Raising a lower bound one operator at a time: 6 electrons in 5 orbitals of the molecule C[SiH]=N with its C–Si–N–H8 dihedral at 92°

The molecule CH₅NSi (SMILES C[SiH]=N), turned about its Si–N bond so that the dihedral C–Si–N–H8 is 92° (from 180°). Bond lengths in Å: Si–N 1.61. We keep 6 electrons in 5 localized RHF/cc-pVDZ orbitals, and freeze the other 26. Filled in the mean field: 1 = σ(Si–N), 2 = p(N), 3 = sp(Si) − sp(N). Empty: 4 = π*(Si–N), 5 = σ*(Si–N).

Let a_p and b_p remove an up and a down electron from orbital p, and E_pq = a_p†a_q + b_p†b_q. Then H = Σ h_pq E_pq + ½ Σ (pq|rs) (E_pq E_rs − δ_qr E_ps) is defined by these rounded integrals, with h_pq = h_qp and (pq|rs) = (qp|rs) = (rs|pq). Any others are set to zero. That can drop small repulsion integrals. With that and the rounding, this H is only a model of the active space. Energies are in millihartree.
h11 = −3587, h22 = −2929, h33 = −2872, h44 = −1926, h55 = −2066, h12 = 128, h13 = 12, h14 = 75, h15 = 517, h23 = 15, h24 = −13, h25 = −9, h34 = 470, h35 = 26, h45 = −102
(11|11) = 700, (11|22) = 556, (11|33) = 528, (11|44) = 388, (11|55) = 517, (22|22) = 580, (22|33) = 496, (22|44) = 348, (22|55) = 423, (33|33) = 537, (33|44) = 369, (33|55) = 406, (44|44) = 369, (44|55) = 362, (55|55) = 449
(12|12) = 85, (13|13) = 81, (14|14) = 22, (15|15) = 103, (23|23) = 31, (24|24) = 9, (25|25) = 22, (34|34) = 89, (35|35) = 21, (45|45) = 33
(11|12) = −2, (11|13) = 16, (11|14) = −26, (11|15) = −133, (11|23) = −11, (11|24) = 5, (11|25) = 3, (11|34) = −96, (11|35) = 4, (11|45) = 42, (22|12) = −34, (22|13) = −9, (22|14) = −13, (22|15) = −110, (22|24) = 3, (22|25) = 5, (22|34) = −102, (22|35) = −8, (22|45) = 44, (33|12) = −10, (33|13) = −22, (33|14) = 10, (33|15) = −91, (33|34) = −107, (33|35) = −2, (33|45) = 43, (44|12) = −7, (44|13) = 22, (44|14) = −4, (44|15) = −23, (44|23) = −4, (44|24) = 2, (44|25) = 2, (44|34) = −4, (44|35) = 8, (44|45) = 14, (55|12) = −8, (55|13) = 20, (55|14) = −23, (55|15) = −63, (55|23) = −6, (55|24) = 3, (55|25) = 5, (55|34) = −40, (55|35) = 4, (55|45) = 15
(12|13) = −6, (12|14) = 2, (12|15) = 2, (12|23) = −12, (12|25) = −17, (12|34) = 4, (12|35) = 3, (13|14) = −23, (13|15) = 13, (13|23) = −7, (13|24) = 5, (13|25) = 3, (13|34) = 43, (13|35) = −2, (13|45) = 24, (14|15) = 10, (14|23) = 4, (14|24) = −2, (14|35) = 13, (14|45) = −4, (15|23) = 3, (15|24) = −2, (15|34) = 61, (15|35) = 13, (15|45) = −28, (23|24) = −9, (23|25) = 4, (23|34) = −3, (23|45) = −3, (24|25) = 5, (24|45) = 2, (34|35) = 19, (34|45) = −11, (35|45) = −4

E₀ is the lowest energy of this finite-basis H for 6 electrons with total spin 0. ⟨H⟩ is linear in the moments γ_pq = ⟨E_pq⟩ and Γ(pq|rs) = ⟨E_pq E_rs⟩ − δ_qr γ_ps, the spin-free one- and two-electron reduced density matrices (RDMs). As H is real, we can take the state to be real, with γ_pq = γ_qp and Γ(pq|rs) = Γ(rs|pq) = Γ(qp|sr). Minimizing ⟨H⟩ over all values of the moments that meet a chosen set of necessary conditions is a semidefinite program, and gives a lower bound (the variational 2-RDM method, or bootstrap).

Our operators are the excitations E_pq, the triplet excitations M_pq = √6 b_p†a_q, the singlet pairs S_pq = b_q a_p + b_p a_q, the triplet pairs T_pq = √6 a_q a_p, the hole pairs S† and T†, and c_p = √2 a_p and c†. The square roots only clear fractions. Averaging a state over all directions of its spin leaves γ and Γ unchanged, so we always do so, for trial states too. Then γ and Γ determine the averages of our operators' products. Normal ordering gives
⟨E_pq†E_rs⟩ = δ_pr γ_qs + Γ(qp|rs)
⟨M_pq†M_rs⟩ = 3δ_pr γ_qs − Γ(qp|rs) − 2Γ(qs|rp)
⟨S_pq†S_rs⟩ = Γ(pr|qs) + Γ(ps|qr)
⟨T_pq†T_rs⟩ = Γ(pr|qs) − Γ(ps|qr)
For holes, add 2δ_pq w_rs + 2δ_rs w_pq − δ_ps w_rq − δ_rq w_ps to each Γ(pq|rs), where w = δ − γ.

The N-representability conditions that we impose are:
- Sum rules, two for the number of electrons and one for the total spin: Σ γ_pp = 6, Σ_r Γ(pq|rr) = 5γ_pq and Σ_r Γ(pr|rq) = −γ_pq.
- Box bounds: 0 ≤ γ_pp ≤ 2, 0 ≤ Γ(pp|qq) ≤ 4, and any other γ is within ±1 and Γ within ±2.
- ⟨A†A⟩ ≥ 0 for each single operator A above.
- The square O†O has ⟨O†O⟩ ≥ 0 for every real combination O of the operators in a chosen basis, so that their moment matrix ⟨A†B⟩ is positive semidefinite. It has a block for each type of operator, and the constant 1 counts as type E. Complete blocks give the P (S, T), Q (S†, T†) and G (E, M) conditions.

This H is small enough to diagonalize, so we do that first. To make a trial state, we take the main kets of the exact lowest state, and optimize and round their amplitudes. This trial state, which we don't normalize, gives an upper bound. In its kets, pq creates the singlet pair a_p†b_q† + a_q†b_p†, and pp creates a_p†b_p†.
ψ = 200|11 22 33⟩ − 25|11 22 44⟩ + 10|11 22 34⟩ − 9|22 33 55⟩ − 6|15 22 34⟩ − 4|11 22 35⟩ − 3|11 33 55⟩ − 2|11 22 45⟩ − 2|11 22 55⟩ − 2|11 24 33⟩ + 2|13 22 45⟩ − 2|14 22 33⟩ + 2|15 22 44⟩ − 2|22 33 44⟩ + |13 22 55⟩ + |22 44 55⟩
Its energy is U ≈ −11058.431, and its correlation energy, counted from its first ket, is 25. The orbitals hold 1.99, 2.00, 1.96, 0.04 and 0.01 electrons. By the gap we mean U minus the lower bound, and by a gain or loss a rise or fall of the lower bound. We also solve with complete blocks beforehand, and use that bound and E₀ to judge our progress and decide when to stop.

We start with the operators that come nearest to annihilating ψ, those whose ⟨A†A⟩ in ψ is under 0.1 times its average over all states with this number and spin:
Block E: all but the constant, E11, E22, E33, E41, E42, E43, E51, E52 and E53
Block M: all but M41, M42, M43, M51, M52 and M53
Block S: all but S11, S12, S13, S22, S23 and S33
Block S†: all but S44†, S45† and S55†
Block T: all but T12, T13 and T23
Block T†: all but T35† and T45†
Block c: c4, c5
Block c†: c1†, c2†, c3†
The bound is then −12073.

At each step we look for single operators or small groups that would rule out the current minimizer, and shortlist them, mainly by cheap estimates that use ψ. We try each candidate by solving again, and keep the one that raises the bound most per operator. Those that we show or work through are picked afterwards: the winner, and a sample that favours large gains and violations. Choices are made before rounding, and ties or very near ties are broken arbitrarily. Gains, losses and computed bounds follow from the rounded gaps, so a very small gain or loss shows as zero. Moments, matrix entries, weights and other diagnostics are each rounded from unrounded values, so they can disagree in the last digits, or show as zero when small. Numbers are computed in floating point unless they are called proved. Proved bounds are rounded outwards, and the windows between them come from the printed numbers, as do percentages. By the minimizer we mean the optimal moments, taken near their analytic centre if they aren't unique.

In tables, O combines the new operators, and perhaps some already in the basis, so that its square has a negative average at the minimizer.

Steps 1 to 3, showing only what we keep:
step | gap | add | O | ⟨O†O⟩ | in ψ | gain
1 | 1015 | E51 | E14 + E15 + E51 | −6.0 | 1.8 | 504
2 | 511 | M43 | M34 + M35 − M43 | −19 | 4.4 | 289
3 | 222.4 | S55† | S22† + 0.6 S55† | −3.4 | 1.4 | 82.9

The dual solution is a certificate: it writes ⟨H⟩ as the bound plus nonnegative terms, such as weighted squares. A term's slack is its value in ψ, so the slacks add up to the gap and show where the bound, or ψ, falls short. In a tight certificate, an operator's square can therefore have a large weight only if the operator nearly annihilates ψ. A certificate's split into squares isn't unique, so squares that we quote in different places can come from different splits.

Step 4. The gap is 139.5. We try 27 candidates, and show 8.
Slack in each block or other part of the certificate, leaving out any that rounds to zero: box bounds 90, E 34, M 11, S 1, S† 4.
Terms with most slack, taking at most one from each block: 22(2 + Γ(14|14)) has 44; the square of E34 + 0.6 E15 + 0.38 E51 + 0.35 E35 + … with weight 145 has 30.
The off-diagonal moments that lower the minimizer's energy most, relative to ψ, are Γ(15|34) = −0.69 (−0.13 in ψ; coefficient 122 in ⟨H⟩, counting every term with this moment), Γ(14|14) = −2 (−0.02 in ψ; coefficient 22 in ⟨H⟩), Γ(22|34) = 0.31 (0.17 in ψ; coefficient −204 in ⟨H⟩) and Γ(11|34) = 0.31 (0.17 in ψ; coefficient −192 in ⟨H⟩).
add | O | ⟨O†O⟩ | in ψ | gain
E41 | E14 + 0.6 E41 | −1.8 | 0.68 | 54.8
M41 | M24 + 0.6 M41 | −5.3 | 2.1 | 70.5
M42 | M24 + M25 − M42 | −19 | 5.9 | 45.3
M52 | M24 − 0.6 M52 | −5.0 | 2.1 | 19.9
S12 | S44 − 0.8 S12 | −4.8 | 1.3 | 7.1
S22 | S45 + 0.6 S22 | −3.4 | 1.4 | 34.4
S44† | S11† − S12† + S44† | −13 | 3.8 | 73.1
T45† | T13† − 0.2 T45† | −0.17 | 0.17 | 15.6
We keep S44†, which puts a singlet pair into π*(Si–N). To see why S33† and S44† go together, note that S33†|11 22 44⟩ = S44†|11 22 33⟩. These kets have amplitudes −25 and 200 in ψ, so they cancel in S33† + 0.12 S44†. Its square averages to 0.0021 in ψ, against 0.063 for S33† alone. The new certificate has S44† in the square of S33† + 0.39 S15† − 0.34 S34† + 0.33 S11† + 0.22 S44† + …, with weight 77, and its cross terms with S44† supply all of the coefficient 22 of Γ(14|14) in ⟨H⟩.

Step 5. The gap is 66.4. We try 24 candidates.
As a check, we then solve for each operator not yet in block E, with these gains: the constant → 5.8; E11 → 5.8; E22 → 5.7; E33 → 5.8; E41 → 5.0; E42 → 19.6; E43 → 39.7; E52 → 19.6; E53 → 5.2.
And for each not yet in block M: M41 → 18.8; M42 → 19.5; M51 → 0.6; M52 → 19.9; M53 → 21.3.
And for each not yet in block S: S11 → 0.1; S12 → 0.0; S13 → 9.4; S22 → 19.7; S23 → 0.0; S33 → 0.9.
And for each not yet in block S†: S45† → 34.4.
And for each not yet in block T: T12 → 0.0; T13 → 12.0; T23 → 0.0.
And for each not yet in block T†: T35† → 0.1; T45† → 15.1.
The best of these is also the best of our candidates. We keep E43, which moves an electron from sp(Si) − sp(N) to π*(Si–N). Note that E15|15 22 34⟩ = 2 E43|11 22 33⟩ and E15|13 22 45⟩ = −E43|11 22 33⟩. In ψ, |15 22 34⟩, |13 22 45⟩ and |11 22 33⟩ have amplitudes −6, 2 and 200, so they cancel in E15 + 0.07 E43. Its square averages to 0.0047 in ψ, against 0.014 for E15 alone. The new certificate has E43 in the square of E15 + 0.3 E35 + 0.29 E34 + 0.12 E43 + …, with weight 358, and its cross terms with E43 supply 87 of the coefficient 122 of Γ(15|34) in ⟨H⟩.

Step 6. The gap is 26.67. We try 22 candidates, and show 6.
Terms with most slack: 10(2 + Γ(24|25)) has 20.
(a) The minimizer has Γ(24|25) = −2 (0.00 in ψ; coefficient 10 in ⟨H⟩), γ22 = 1.99, γ44 = 0.05, γ55 = 0.02, Γ(22|22) = 1.99, Γ(44|55) = 0.01 and Γ(45|54) = 0.00. For O = S22† + 0.8 S45†,
⟨O†O⟩ = [4 − 4γ22 + 2Γ(22|22)] + 0.64[2 − γ44 − γ55 + Γ(44|55) + Γ(45|54)] + 3.2Γ(24|25) = 0.02 + 1.24 − 6.40 = −5.14, against 1.3 in ψ.
Adding S45† would constrain Γ(24|25), whose box-bound term has slack 20.0. It gains 22.02.
(b) The minimizer has Γ(24|42) = −0.04 and Γ(25|52) = −0.01. For O = E24 + 0.6 E52,
⟨O†O⟩ = [γ44 + Γ(24|42)] + 0.36[γ22 + Γ(25|52)] + 1.2Γ(24|25) = 0.01 + 0.71 − 2.40 = −1.68, against 0.72 in ψ.
Adding E52 would constrain Γ(24|25), whose box-bound term has slack 20.0. It gains 19.42.
Gains from other candidates: E42 → 19.61; M42 → 19.30; M52 → 19.70; S22 → 19.23.
We keep S45†, which puts a singlet pair into π*(Si–N) and σ*(Si–N). Note that S13†|15 22 34⟩ = S45†|11 22 33⟩ and S13†|13 22 45⟩ = −2 S45†|11 22 33⟩. In ψ, |15 22 34⟩, |13 22 45⟩ and |11 22 33⟩ have amplitudes −6, 2 and 200, so they cancel in S13† + 0.05 S45†. Its square averages to 0.00042 in ψ, against 0.0052 for S13† alone. The new certificate has S45† in the square of S13† + 0.19 S22† + 0.15 S11† + 0.06 S45† + …, with weight 206, and its cross terms with S45† supply all of the coefficient 10 of Γ(24|25) in ⟨H⟩.

If a square averages to −v at the minimizer, forcing it up to zero should raise the bound by about kv²/2, where k is its stiffness. A new operator often gains more than that, since it allows other squares too. One extra solve gives the stiffness of every square: 1/k = gᵀ(∇²Φ)⁻¹g, where g is the gradient of that average with respect to the independent moments, and Φ = −μ Σ log det is the interior-point solver's barrier, summed over the blocks and scalar inequalities, at the central path's point with μ = gap/200. These estimates can be a poor guide, so we leave them out at steps where box bounds account for much of the gap, and out of a step's table, or its set of worked examples, if that has an estimate far above the gap.

Step 7. The gap is 4.65. We try 30 candidates, and show 13.
Slack by part: E 1.15, M 1.70, S 0.33, S† 1.29, T 0.10, T† 0.08.
Terms with most slack: the square of M33 + 0.74 M11 + 0.42 M55 − 0.27 M13 + … with weight 101 has 1.2; the square of S22† + 0.87 S33† + 0.72 S11† + 0.25 S13† + … with weight 57 has 0.8.
(a) The minimizer has Γ(11|22) = 3.961 (3.979 in ψ) and Γ(14|25) = −0.10 (0.00 in ψ; coefficient 0 in ⟨H⟩). For A = T12†, B = T13† and C = T45†,
⟨A†A⟩ = 6 − 3γ11 − 3γ22 + Γ(11|22) − Γ(12|21) = 0.001
⟨A†B⟩ = −3γ23 + Γ(11|23) − Γ(12|31) = 0.001, ⟨B†B⟩ = 6 − 3γ11 − 3γ33 + Γ(11|33) − Γ(13|31) = 0.015
⟨A†C⟩ = Γ(14|25) − Γ(15|24) = −0.20, ⟨B†C⟩ = Γ(14|35) − Γ(15|34) = 0.20, ⟨C†C⟩ = 6 − 3γ44 − 3γ55 + Γ(44|55) − Γ(45|54) = 5.82
So O = A − 0.4B + 0.05C has ⟨O†O⟩ = −0.011, against 0.0087 in ψ.
Adding T45† would give the enlarged matrix the lowest eigenvalue −0.012, whose eigenvector's square has stiffness 1300, which suggests a gain of 0.09. It gains 0.13.
(b) The minimizer has Γ(22|34) = 0.23 (0.17 in ψ; coefficient −204 in ⟨H⟩) and Γ(15|34) = −0.165 (−0.135 in ψ; coefficient 122 in ⟨H⟩). For A = E34, B = E43, C = E51 and D = E22,
⟨A†A⟩ = γ44 + Γ(34|43) = 0.0544
⟨A†B⟩ = Γ(34|34) = −0.251, ⟨B†B⟩ = γ33 + Γ(34|43) = 1.96
⟨A†C⟩ = Γ(15|34) = −0.165, ⟨B†C⟩ = Γ(15|43) = 0.03, ⟨C†C⟩ = γ11 + Γ(15|51) = 1.99
⟨A†D⟩ = Γ(22|34) = 0.232, ⟨B†D⟩ = Γ(22|34) = 0.23, ⟨C†D⟩ = Γ(15|22) = 0.12, ⟨D†D⟩ = γ22 + Γ(22|22) = 3.99
So O = A + 0.13B + 0.1C − 0.07D has ⟨O†O⟩ = −0.0089, against 0.0071 in ψ.
Adding E22 would give eigenvalue −0.024 and stiffness 2900, so we expect 0.84. It gains 1.48.
Gains from other candidates: the constant → 1.48; E11 → 1.47; E33 → 1.48; E53 → 0.11; M42 → 0.04; M51 → 0.27; M53 → 0.03; S11 and S22 → 0.45; S11, S22 and S33 → 0.72; S22 and S33 → 0.31; T35† → 0.06.
We keep E22, which counts the electrons in p(N).

Step 8. The gap is 3.17. We try 24 candidates, and show 9.
Slack by part: E 0.80, M 1.13, S† 1.14, T 0.01, T† 0.09.
Terms with most slack: the square of S11† + 0.94 S22† + 0.82 S33† − 0.3 S34† + … with weight 60 has 0.8; the square of M45 + 0.84 M33 + 0.52 M11 + 0.36 M55 + … with weight 34 has 0.7.
(a) The minimizer has γ44 = 0.049 (0.041 in ψ). For A = T12†, B = T34† and C = T45†,
⟨A†A⟩ = 6 − 3γ11 − 3γ22 + Γ(11|22) − Γ(12|21) = 0.0004
⟨A†B⟩ = Γ(13|24) − Γ(14|23) = 0.0001, ⟨B†B⟩ = 6 − 3γ33 − 3γ44 + Γ(33|44) − Γ(34|43) = 0.002
⟨A†C⟩ = Γ(14|25) − Γ(15|24) = −0.102, ⟨B†C⟩ = 3γ35 + Γ(34|45) − Γ(35|44) = −0.13, ⟨C†C⟩ = 6 − 3γ44 − 3γ55 + Γ(44|55) − Γ(45|54) = 5.83
So O = A + 0.8B + 0.04C has ⟨O†O⟩ = −0.0053, against 0.0045 in ψ.
Adding T45† would give eigenvalue −0.0050 and stiffness 3500, so we expect 0.04. It gains 0.08.
(b) The minimizer has Γ(25|25) = −0.073 (−0.03 in ψ; coefficient 22 in ⟨H⟩), Γ(15|15) = −0.112 (−0.089 in ψ; coefficient 103 in ⟨H⟩), Γ(35|35) = −0.065 (−0.02 in ψ; coefficient 21 in ⟨H⟩), Γ(11|11) = 1.98, Γ(12|12) = 0.00, Γ(13|13) = 0.01, Γ(22|22) = 1.99, Γ(23|23) = 0.01, Γ(33|33) = 1.94 and Γ(55|55) = 0.0048. For O = S55 + 0.06 S11 + 0.04 S22 + 0.03 S33,
⟨O†O⟩ = 2Γ(55|55) + 0.0072Γ(11|11) + 0.0032Γ(22|22) + 0.0018Γ(33|33) + 0.24Γ(15|15) + 0.16Γ(25|25) + 0.12Γ(35|35) + 0.0096Γ(12|12) + 0.0072Γ(13|13) + 0.0048Γ(23|23) = 0.0337 (diagonal) − 0.0462 (cross terms) = −0.0125, against 0.0054 in ψ.
Adding S11, S22 and S33 would give eigenvalue −0.035 and stiffness 1200, so we expect 0.74. They gain 0.87, and separately they gain 0.17, 0.01 and 0.28.
Gains from other candidates: E42 → 0.11; E53 → 0.42; M42 → 0.01; M51 → 0.16; M52 → 0.25; S22 → 0.01; S33 → 0.28.
We keep E53, which moves an electron from sp(Si) − sp(N) to σ*(Si–N).

Step 9. The gap is 2.746. We try 26 candidates, and show 7.
Off the diagonal, the energy is lowered most by Γ(15|15) = −0.115 (−0.089 in ψ; coefficient 103 in ⟨H⟩), Γ(25|25) = −0.08 (−0.03 in ψ; coefficient 22 in ⟨H⟩) and Γ(15|22) = −0.014 (−0.018 in ψ; coefficient −220 in ⟨H⟩).
The minimizer has Γ(45|45) = −0.0052 (0.003 in ψ; coefficient 33 in ⟨H⟩), Γ(15|15) = −0.115 (−0.089 in ψ; coefficient 103 in ⟨H⟩), Γ(11|11) = 1.98, Γ(13|13) = 0.00, Γ(14|14) = −0.020, Γ(33|33) = 1.94, Γ(34|34) = −0.252, Γ(35|35) = −0.033, Γ(44|44) = 0.038 and Γ(55|55) = 0.0047. For O = S55 + 0.7 S44 + 0.1 S11 + 0.1 S33,
⟨O†O⟩ = 2Γ(55|55) + 0.98Γ(44|44) + 0.02Γ(11|11) + 0.02Γ(33|33) + 2.8Γ(45|45) + 0.4Γ(15|15) + 0.4Γ(35|35) + 0.28Γ(14|14) + 0.28Γ(34|34) + 0.04Γ(13|13) = 0.125 (diagonal) − 0.150 (cross terms) = −0.025, against 0.011 in ψ.
Adding S11 and S33 would give eigenvalue −0.020 and stiffness 2100, so we expect 0.42. They gain 0.492, and separately they gain 0.328 and 0.143.
Other candidates:
add | lowest eigenvector of the enlarged matrix | eigenvalue −v | eigenvector's square in ψ | k | kv²/2 | gain
E52 | 0.8 E25 + 0.5 E14 + 0.2 E24 + 0.05 E52 + … | −0.0046 | 0.0032 | 10000 | 0.11 | 0.267
M51 | 0.8 M15 + 0.5 M34 + 0.3 M24 − 0.06 M51 + … | −0.010 | 0.0031 | 3200 | 0.16 | 0.271
S11 | 0.9 S55 + 0.3 S34 + 0.3 S44 + 0.05 S11 + … | −0.0094 | 0.0042 | 8000 | 0.35 | 0.328
S11, S22, S33 | 0.8 S55 + 0.5 S44 + 0.1 S45 + 0.08 S33 + … | −0.026 | 0.0042 | 2000 | 0.68 | 0.770
S22 | 0.8 S55 − 0.4 S35 + 0.4 S34 + 0.03 S22 + … | −0.0040 | 0.012 | 7300 | 0.058 | 0.085
T45† | 0.7 T34† + 0.6 T12† − 0.3 T15† + 0.04 T45† + … | −0.0051 | 0.0021 | 4300 | 0.056 | 0.116
We keep S11, which takes a singlet pair from σ(Si–N). Note that S55|22 33 55⟩ = S11|11 22 33⟩. These kets have amplitudes −9 and 200 in ψ, so they cancel in S55 + 0.045 S11. Its square averages to 0.0015 in ψ, against 0.0094 for S55 alone. The new certificate has S11 in the square of S55 − 0.49 S35 + 0.24 S44 + 0.06 S11 + …, with weight 40.

Step 10. The gap is 2.418. We try 22 candidates, and show 13.
(a) The minimizer has Γ(25|25) = −0.08 (−0.03 in ψ; coefficient 22 in ⟨H⟩) and Γ(22|55) = 0.0229 (0.0210 in ψ). For A = M25 and B = M52,
⟨A†A⟩ = 3γ55 − 2Γ(22|55) − Γ(25|52) = 0.0040
⟨A†B⟩ = −3Γ(25|25) = 0.234, ⟨B†B⟩ = 3γ22 − 2Γ(22|55) − Γ(25|52) = 5.95
So O = A − 0.04B has ⟨O†O⟩ = −0.0052, against 0.0039 in ψ.
Adding M52 would give eigenvalue −0.0086 and stiffness 3300, so we expect 0.12. It gains 0.205.
(b) The minimizer has γ44 = 0.048 (0.041 in ψ). For A = T12†, B = T34† and C = T45†,
⟨A†A⟩ = 6 − 3γ11 − 3γ22 + Γ(11|22) − Γ(12|21) = 0.0007
⟨A†B⟩ = Γ(13|24) − Γ(14|23) = 0.0001, ⟨B†B⟩ = 6 − 3γ33 − 3γ44 + Γ(33|44) − Γ(34|43) = 0.0009
⟨A†C⟩ = Γ(14|25) − Γ(15|24) = −0.12, ⟨B†C⟩ = 3γ35 + Γ(34|45) − Γ(35|44) = −0.11, ⟨C†C⟩ = 6 − 3γ44 − 3γ55 + Γ(44|55) − Γ(45|54) = 5.83
So O = A + 0.9B + 0.04C has ⟨O†O⟩ = −0.0066, against 0.0043 in ψ.
Adding T45† would give eigenvalue −0.0050 and stiffness 3700, so we expect 0.046. It gains 0.069.
(c) The minimizer has Γ(25|25) = −0.08 (−0.03 in ψ; coefficient 22 in ⟨H⟩) and Γ(14|25) = −0.06 (0.00 in ψ; coefficient 0 in ⟨H⟩). For A = E25, B = E14 and C = E52,
⟨A†A⟩ = γ55 + Γ(25|52) = 0.0012
⟨A†B⟩ = Γ(14|52) = −0.0002, ⟨B†B⟩ = γ44 + Γ(14|41) = 0.002
⟨A†C⟩ = Γ(25|25) = −0.078, ⟨B†C⟩ = Γ(14|25) = −0.059, ⟨C†C⟩ = γ22 + Γ(25|52) = 1.98
So O = A + 0.6B + 0.06C has ⟨O†O⟩ = −0.0048, against 0.0047 in ψ.
Adding E52 would give eigenvalue −0.0048 and stiffness 9500, so we expect 0.11. It gains 0.265.
Gains from other candidates: E41 → 0.098; E42 → 0.120; M51 → 0.193; M53 → 0.008; S12 → 0.028; S13 → 0.019; S22 → 0.245; S22 and S33 → 0.442; S33 → 0.164; T12 and T13 → 0.001.
We keep E52, which moves an electron from p(N) to σ*(Si–N).

Step 11. The gap is 2.153. We try 17 candidates, and show 7.
Terms with most slack: the square of E15 + 0.55 E34 + 0.53 E35 + 0.24 E14 + … with weight 227 has 0.35; the square of S11† + 0.89 S22† + 0.51 S33† − 0.21 S34† + … with weight 70 has 0.31; the square of M13 − 0.85 M45 + 0.76 M55 + 0.61 M11 + … with weight 12 has 0.28.
(a) The minimizer has Γ(14|35) = 0.00 (0.04 in ψ; coefficient 26 in ⟨H⟩) and Γ(15|15) = −0.110 (−0.089 in ψ; coefficient 103 in ⟨H⟩). For A = M15, B = M34, C = M43 and D = M51,
⟨A†A⟩ = 3γ55 − 2Γ(11|55) − Γ(15|51) = 0.020
⟨A†B⟩ = −2Γ(13|45) − Γ(15|43) = 0.0104, ⟨B†B⟩ = 3γ44 − 2Γ(33|44) − Γ(34|43) = 0.106
⟨A†C⟩ = −2Γ(14|35) − Γ(15|34) = 0.128, ⟨B†C⟩ = −3Γ(34|34) = 0.758, ⟨C†C⟩ = 3γ33 − 2Γ(33|44) − Γ(34|43) = 5.84
⟨A†D⟩ = −3Γ(15|15) = 0.33, ⟨B†D⟩ = −2Γ(14|35) − Γ(15|34) = 0.13, ⟨C†D⟩ = −2Γ(13|45) − Γ(15|43) = 0.01, ⟨D†D⟩ = 3γ11 − 2Γ(11|55) − Γ(15|51) = 5.95
So O = A + 0.8B − 0.13C − 0.07D has ⟨O†O⟩ = −0.019, against 0.0062 in ψ.
Adding M51 would give eigenvalue −0.013 and stiffness 3400, so we expect 0.29. It gains 0.278.
(b) The minimizer has Γ(45|45) = −0.00170 (0.003 in ψ; coefficient 33 in ⟨H⟩), Γ(34|34) = −0.2528 (−0.243 in ψ; coefficient 89 in ⟨H⟩), Γ(33|33) = 1.947, Γ(35|35) = −0.0300, Γ(44|44) = 0.0365 and Γ(55|55) = 0.0068. For O = S44 + 0.8 S55 + 0.14 S33,
⟨O†O⟩ = 2Γ(44|44) + 1.28Γ(55|55) + 0.0392Γ(33|33) + 3.2Γ(45|45) + 0.56Γ(34|34) + 0.448Γ(35|35) = 0.0730 + 0.0087 + 0.0763 − 0.0054 − 0.1416 − 0.0134 = −0.0024, against 0.010 in ψ.
Adding S33 would give eigenvalue −0.011 and stiffness 2300, so we expect 0.14. It gains 0.183.
Gains from other candidates: E41 → 0.088; E42 → 0.078; M53 → 0.009; T35† → 0.009; T45† → 0.041.
We keep M51, which moves an electron from σ(Si–N) to σ*(Si–N) and flips its spin. Note that M15|22 33 55⟩ = −M51|11 22 33⟩. These kets have amplitudes −9 and 200 in ψ, so they cancel in M15 − 0.045 M51. Its square averages to 0.00080 in ψ, against 0.013 for M15 alone. The new certificate has M51 in the square of M15 + 0.66 M34 − 0.29 M44 − 0.06 M51 + …, with weight 26, and its cross terms with M51 supply 4.3 of the coefficient 26 of Γ(14|35) in ⟨H⟩.

Step 12. The gap is 1.875. We try 19 candidates, and show 8.
(a) The minimizer has Γ(45|45) = −0.0023 (0.003 in ψ; coefficient 33 in ⟨H⟩), Γ(35|35) = −0.038 (−0.020 in ψ; coefficient 21 in ⟨H⟩), Γ(11|11) = 1.98, Γ(13|13) = 0.00, Γ(14|14) = −0.018, Γ(15|15) = −0.102, Γ(33|33) = 1.95, Γ(34|34) = −0.252, Γ(44|44) = 0.036 and Γ(55|55) = 0.0062. For O = S55 + 0.8 S44 + 0.1 S33 + 0.06 S11,
⟨O†O⟩ = 2Γ(55|55) + 1.28Γ(44|44) + 0.02Γ(33|33) + 0.0072Γ(11|11) + 3.2Γ(45|45) + 0.4Γ(35|35) + 0.24Γ(15|15) + 0.32Γ(34|34) + 0.192Γ(14|14) + 0.024Γ(13|13) = 0.112 (diagonal) − 0.131 (cross terms) = −0.019, against 0.0023 in ψ.
Adding S33 would give eigenvalue −0.015 and stiffness 2600, so we expect 0.29. It gains 0.341.
(b) The minimizer has γ44 = 0.047 (0.041 in ψ). For A = T34†, B = T15† and C = T45†,
⟨A†A⟩ = 6 − 3γ33 − 3γ44 + Γ(33|44) − Γ(34|43) = 0.0010
⟨A†B⟩ = Γ(13|54) − Γ(14|53) = −0.0003, ⟨B†B⟩ = 6 − 3γ11 − 3γ55 + Γ(11|55) − Γ(15|51) = 0.0004
⟨A†C⟩ = 3γ35 + Γ(34|45) − Γ(35|44) = −0.106, ⟨B†C⟩ = −3γ14 + Γ(14|55) − Γ(15|54) = 0.071, ⟨C†C⟩ = 6 − 3γ44 − 3γ55 + Γ(44|55) − Γ(45|54) = 5.84
So O = A − 0.8B + 0.03C has ⟨O†O⟩ = −0.0028, against 0.0046 in ψ.
Adding T45† would give eigenvalue −0.0032 and stiffness 7800, so we expect 0.040. It gains 0.053.
Gains from other candidates: E11 and E33 → 0.068; E11, E33 and E41 → 0.249; E42 → 0.108; M41 and M53 → 0.186; M53 → 0.073; S22 → 0.150.
We keep S33, which takes a singlet pair from sp(Si) − sp(N). The new certificate has S33 in the square of S55 + 0.41 S44 + 0.17 S15 + 0.06 S33 + …, with weight 45, and its cross terms with S33 supply 10 of the coefficient 21 of Γ(35|35) in ⟨H⟩.

Step 13. The gap is 1.534. We try 17 candidates, and show 9.
Slack by part: E 0.82, M 0.11, S 0.09, S† 0.43, T† 0.08.
Terms with most slack: the square of E15 + 0.57 E34 + 0.48 E35 + 0.25 E14 + … with weight 223 has 0.35; the square of S22† + 0.88 S11† + 0.35 S33† − 0.21 S12† + … with weight 61 has 0.23.
(a) The minimizer has Γ(25|25) = −0.059 (−0.029 in ψ; coefficient 22 in ⟨H⟩), Γ(15|15) = −0.102 (−0.089 in ψ; coefficient 103 in ⟨H⟩), Γ(11|11) = 1.98, Γ(12|12) = 0.00, Γ(22|22) = 1.99 and Γ(55|55) = 0.0057. For O = S55 + 0.05 S11 + 0.03 S22,
⟨O†O⟩ = 2Γ(55|55) + 0.005Γ(11|11) + 0.0018Γ(22|22) + 0.2Γ(15|15) + 0.12Γ(25|25) + 0.006Γ(12|12) = 0.0114 + 0.0099 + 0.0036 − 0.0204 − 0.0071 + 0.0000 = −0.0026, against 0.0017 in ψ.
Adding S22 would give eigenvalue −0.0043 and stiffness 19000, so we expect 0.18. It gains 0.188.
(b) The minimizer has Γ(45|54) = −0.0030 (−0.0002 in ψ; coefficient 33 in ⟨H⟩) and Γ(13|45) = −0.0185 (−0.0167 in ψ; coefficient 48 in ⟨H⟩). For A = E45, B = E31, C = E41 and D = E43,
⟨A†A⟩ = γ55 + Γ(45|54) = 0.00949
⟨A†B⟩ = Γ(13|45) = −0.01854, ⟨B†B⟩ = γ11 + Γ(13|31) = 0.0429
⟨A†C⟩ = γ15 + Γ(14|45) = −0.0043, ⟨B†C⟩ = Γ(13|41) = −0.088, ⟨C†C⟩ = γ11 + Γ(14|41) = 1.95
⟨A†D⟩ = γ35 + Γ(34|45) = −0.0419, ⟨B†D⟩ = Γ(13|43) = −0.002, ⟨C†D⟩ = γ13 + Γ(14|43) = 0.00, ⟨D†D⟩ = γ33 + Γ(34|43) = 1.96
So O = A + 0.5B + 0.02C + 0.02D has ⟨O†O⟩ = −0.00041, against 0.0025 in ψ.
Adding E41 would give eigenvalue −0.0019 and stiffness 51000, so we expect 0.092. It gains 0.151.
Gains from other candidates: E11 → 0.023; E11 and E33 → 0.108; E11, E33 and E41 → 0.253; E33 → 0.051; M42 → 0.011; M52 → 0.044; M53 → 0.040.
We keep S22, which takes a singlet pair from p(N).

With 13 operators added, the bound is −11059.777 and the gap is 1.346. We stop here, because little is left to gain in this way.

To judge what completing one block would gain, we can add up kv²/2 over the negative eigenvectors that it would have at the last minimizer:
block | lowest eigenvalue | Σ kv²/2 | gain
E | −0.0039 | 0.13 | 0.270
M | −0.0030 | 0.077 | 0.115
S | −0.0031 | 0.087 | 0.117
T | −0.00027 | 0.001 | 0.001
T† | −0.0028 | 0.028 | 0.051
Completing every block, which gives all of P, Q and G, would leave a gap of 0.966. Adding the T1 and T2 conditions as well, ⟨O†O + OO†⟩ ≥ 0 for every cubic O, would leave 0.323.

To see which of the first 12 choices still matter, we take each out of the final basis in turn:
operators | gain when added | loss if removed now
E51 | 504 | 7.83
M43 | 289 | 0.428
S55† | 82.9 | 1.248
S44† | 73.1 | 9.85
E43 | 39.7 | 21.37
S45† | 22.02 | 0.712
E22 | 1.48 | 1.99
E53 | 0.42 | 0.311
S11 | 0.328 | 0.463
E52 | 0.265 | 0.210
M51 | 0.278 | 0.458
S33 | 0.341 | 0.379

Call an orbital full if it holds over 1.5 electrons in ψ, empty if under 0.5, and otherwise half-full. This is what the bound loses when a whole class of operators is taken out of the basis, leaving aside the constant and any linear operators:
block | takes electrons from | puts them into | operators | loss
E | full | full | 7 | 2.70
E | empty | full | 6 | 125.3
E | full | empty | 4 | 123.4
E | empty | empty | 4 | 3.72
M | full | full | 9 | 0.077
M | empty | full | 6 | 0.519
M | full | empty | 2 | 0.495
M | empty | empty | 4 | 0.077
S | full, full | – | 3 | 0.818
S | empty, full | – | 6 | 0.022
S | empty, empty | – | 3 | 0.844
S† | – | full, full | 6 | 13.20
S† | – | empty, full | 6 | 0.634
S† | – | empty, empty | 3 | 11.44
T | empty, full | – | 6 | 0.000
T | empty, empty | – | 1 | 0.000
T† | – | full, full | 3 | 0.018
T† | – | empty, full | 5 | 0.480

A cheaper search takes the candidate with the highest score per operator at each step, without trying the others. Let −v be the lowest eigenvalue that the candidate's block would have at the minimizer, and s the average in ψ of that eigenvector's square. To offset the factors √6, we divide the violations in blocks M, T and T† by 3 before comparing them. From the same start, each score picks up to 13 operators, and stops sooner if it finds no candidate that fits. These are its picks, and the gap after each:
By the violation v: S45† → 769; S44† → 535; S55† → 201.1; E51 → 39.8; E43 → 4.86; E33 → 3.30; S33 → 2.912; S11 → 2.582; S22 → 2.348; S13 → 2.203; E52 → 1.947; M43 and M51 → 1.481.
By the relative violation v/(v + s): S45† → 769; S44† → 535; E51 → 127.3; S11 → 125.8; S55† → 39.8; E43 → 4.63; S33 → 4.33; the constant → 2.582; T45† → 2.517; M52 → 2.352; E53 → 2.002; S13 → 1.971; S22 → 1.826.
By their product v²/(v + s): S45† → 769; S44† → 535; S55† → 201.1; E51 → 39.8; E43 → 4.86; E11 → 3.31; S33 → 2.935; S11 → 2.593; S22 → 2.343; S13 → 2.179; M43 and M51 → 1.709; E52 → 1.463.
The search above left 1.346 after 13 operators.

The sum-of-squares certificate for the conditions that we chose, rounded to rational numbers and verified in exact arithmetic, proves E₀ ≥ −11059.777. These are some of its main squares:
weight | operator | slack
437 | E15 + 0.18 E34 + 0.14 E21 + 0.12 E44 + … | 0.22
131 | E35 + 0.56 E14 + 0.44 E34 + 0.09 E13 + … | 0.12
111 | S11† − 0.35 S25† + 0.27 S33† + 0.23 S22† + … | 0.09
103 | E34 − 0.35 E14 + 0.17 E45 + 0.15 E55 + … | 0.11
37 | S33† − 0.58 S34† + 0.41 S14† + 0.32 S25† + … | 0.06
20 | M34 + M15 − 0.37 M44 − 0.32 M14 + … | 0.05
Since E15 puts an electron into the nearly full σ(Si–N), it nearly annihilates ψ, and its square averages to only 0.014 there.

With the trial state, we have proved −11059.777 ≤ E₀ ≤ −11058.430, a window of 1.347, or 5.4% of ψ's correlation energy. Our earlier diagonalization gave E₀ ≈ −11058.753, so the lower bound is off by 1.024 and the upper by 0.323.